Error bounds on the dipole moment μ_z of the phenoxyl radical

The phenoxyl radical, C₆H₅O, is the planar ring C(O)–CH–CH–CH–CH–CH, numbered 1 to 6 in that order, with O7 on C1. The ring atoms lie on a circle in the yz plane, with z pointing from its centre to C1 and numbers increasing from +z towards +y, and outside bonds are radial. Its bonds, and their symmetric copies, are C1–C2 = 1.45, C2–C3 = 1.38, C3–C4 = 1.41, C1–O7 = 1.25 and C–H = 1.09 Å. Ĥ is the Coulomb Hamiltonian of 7 π electrons (42 more are frozen) in 7 orbitals: π₁² π₂² π₃² π₄¹ of Hartree–Fock (ROHF) in cc-pVDZ, and the 3 virtual π combinations closest to the STO-3G space. Its rounded integrals define a finite-basis problem, not the continuum one. Energies are in mEh, with totals counted from E(ROHF) = −304.957 Eh. The spin-averaged Fock levels are π₁ −541 (31% on C1), π₂ −428 (35% on C4), π₃ −359 (26% each on C3 and C5), π₄ −171 (62% on O7), π₅ 233 (26% each on C2 and C6), π₆ 247 (35% on C4) and π₇ 450 (19% on C1). Percentages are uncertified weights of orbitals on atoms and, below, of vectors in excitations i → a of the ROHF determinant (only the largest are listed).

ψ is the lowest of 404 ²B₁ states (in C₂v), and A is the dipole moment μ_z, Σqz over all charges q, about the centre of nuclear charge (in D). Operators are projected on these states. Atomic orbitals are the valence STO-3G functions, projected on the active orbitals and Löwdin-orthogonalized. Enclose ⟨A⟩ in ψ from the means E, a and standard deviations σ, Δ of Ĥ, A in trial states φ: configuration interaction with at most a given number of unpaired electrons, the seniority. A sharp floor under the second level may be used. Bounds are rounded outwards. Widths are taken from the printed bounds; other table entries, intermediate steps and diagnostics use unrounded values.

As an exception, ratios quoted in the text come from the printed numbers. Bounds on sin θ and the margin after ± are rounded up, and the worst-case cos θ down.

The one-electron matrix of A has the rounded eigenvalues −10.92, −4.94, −1.47, −1.39, 5.16, 5.24, 8.6, and the frozen electrons add −1.09. Filling the unrounded ones from either end with 4 up spins and 3 down spins gives A₋ = −37.2 ≤ A ≤ A₊ = 35.6. Shell by shell, ROHF gives −1.087 (frozen electrons) − 2×2.024 (π₁) + 2×1.986 (π₂) + 2×1.994 (π₃) − 6.116 (π₄) ≈ −3.29. The determinant's Δ² = 5.01² (π₂ → π₄) + 2×3.28² (π₃ → π₅) + 3.87² (π₄ → π₆) + 2×1.65² (π₂ → π₆) + 1.39² (π₁ → π₄) + … ≈ 8.33², and its σ² = 239² is 11% π₃² → π₅², 9.7% π₂ → π₆ and 8.9% π₂ π₃ → π₅ π₆. The second ²B₁ level (48% π₂ → π₄), rounded down, is β = 53. A verified Cholesky factorization of Ĥ − β plus a rank-one term proves that only ψ lies below it (this step needs the whole matrix, and is not timed below).

Write ψ = φ cos θ + χ sin θ, with χ ⊥ φ. Any admixture of levels above β adds to the spread of φ's energy, so (Temple, Eckart) tan θ ≤ σ/(β − E), which for seniority 5 is 44.03/(53 + 86.9): at worst, sin θ = 0.3003 and cos θ = 0.9538. If B ⪰ 0 has mean b in φ, Cauchy–Schwarz gives ⟨B⟩ ≥ ⟨ψ|B|φ⟩²/b ≥ (b cos θ − Δ sin θ)²/b for a positive bracket (Weinhold). Here a = −3.15 and Δ = 6.623. For B = A + 37.2 the bracket is 34.05×0.9538 − 6.623×0.3003 = 30.49, so ⟨A⟩ ≥ −37.2 + 30.49²/34.05 ≈ −9.9. For B = 35.6 − A the bracket is 38.75×0.9538 − 6.623×0.3003 = 34.97, so ⟨A⟩ ≤ 35.6 − 34.97²/38.75 ≈ 4.1. Without Δ, the bound a ± (A₊ − A₋) sin θ = −3.15 ± 21.9 is 3.1 times as wide.

The same steps for each trial state, with the milliseconds taken to find it, give:
φ | dimension | ms | E | σ | a | Δ | sin θ ≤ | lower | upper
ROHF | 1 | <0.1 | 0.0 | 239 | −3.29 | 8.33 | 0.977 | A₋ | A₊
seniority 1 | 100 | 0.5 | −23.2 | 205 | −3.16 | 7.92 | 0.938 | −36.7 | 34.7
seniority 3 | 280 | 3 | −61.7 | 163 | −3.32 | 7.06 | 0.819 | −31.7 | 28.6
seniority 5 | 390 | 5 | −86.9 | 44.0 | −3.15 | 6.62 | 0.301 | −9.9 | 4.1

Every interval contains the ROHF value, −3.29, so the direction of the correlation shift is not decided. The sign of ⟨A⟩ is left open. The width at seniority 5 is 99 times 0.142, the distance from ROHF's −3.291 to the uncertified true −3.149.

Diagonalization (uncertified) gives E₀ = −88.08 and ⟨A⟩ = −3.149, and locates the slack. For some of the trial states, the table compares the bound on sin θ that an exact E₀ would allow with the true value, and then shows what the error χ is made of and how much it changes ⟨A⟩:
φ | E − E₀ | Eckart's √((E − E₀)/(β − E₀)) | true sin θ | χ | cosine of χ and (A − a)φ | linear term, sin 2θ ⟨χ, Aφ⟩ | ⟨A⟩ − a
seniority 5 | 1.2 | 0.094 | 0.031 | 86% triples | 0.0017 | 0.00068 | 0.0017

At seniority 5, the bound on sin θ is 9.7 times the truth: it allows for an error only 141 above E₀, while the root-mean-square excitation is 1420. For seniority 5, (A − a)φ is 87% singles and χ mainly triples, and taking the two as parallel overstates the linear term 590-fold.

With seniority 5's sin θ ≤ 0.301, other observables are bounded too:
observable | range | ROHF | a | Δ | lower | upper
C5–C6 π bond order, ½(u†v + v†u) summed over spin, for their atomic p_x orbitals u and v, averaged over its C₂v images | [−1, 1] | 0.71 | 0.69 | 0.309 | 0.36 | 0.88
spin population of C4, n↑ − n↓ on that atom for the largest S_z | [−1, 1] | 0.1 | 0.30 | 0.577 | −0.13 | 0.66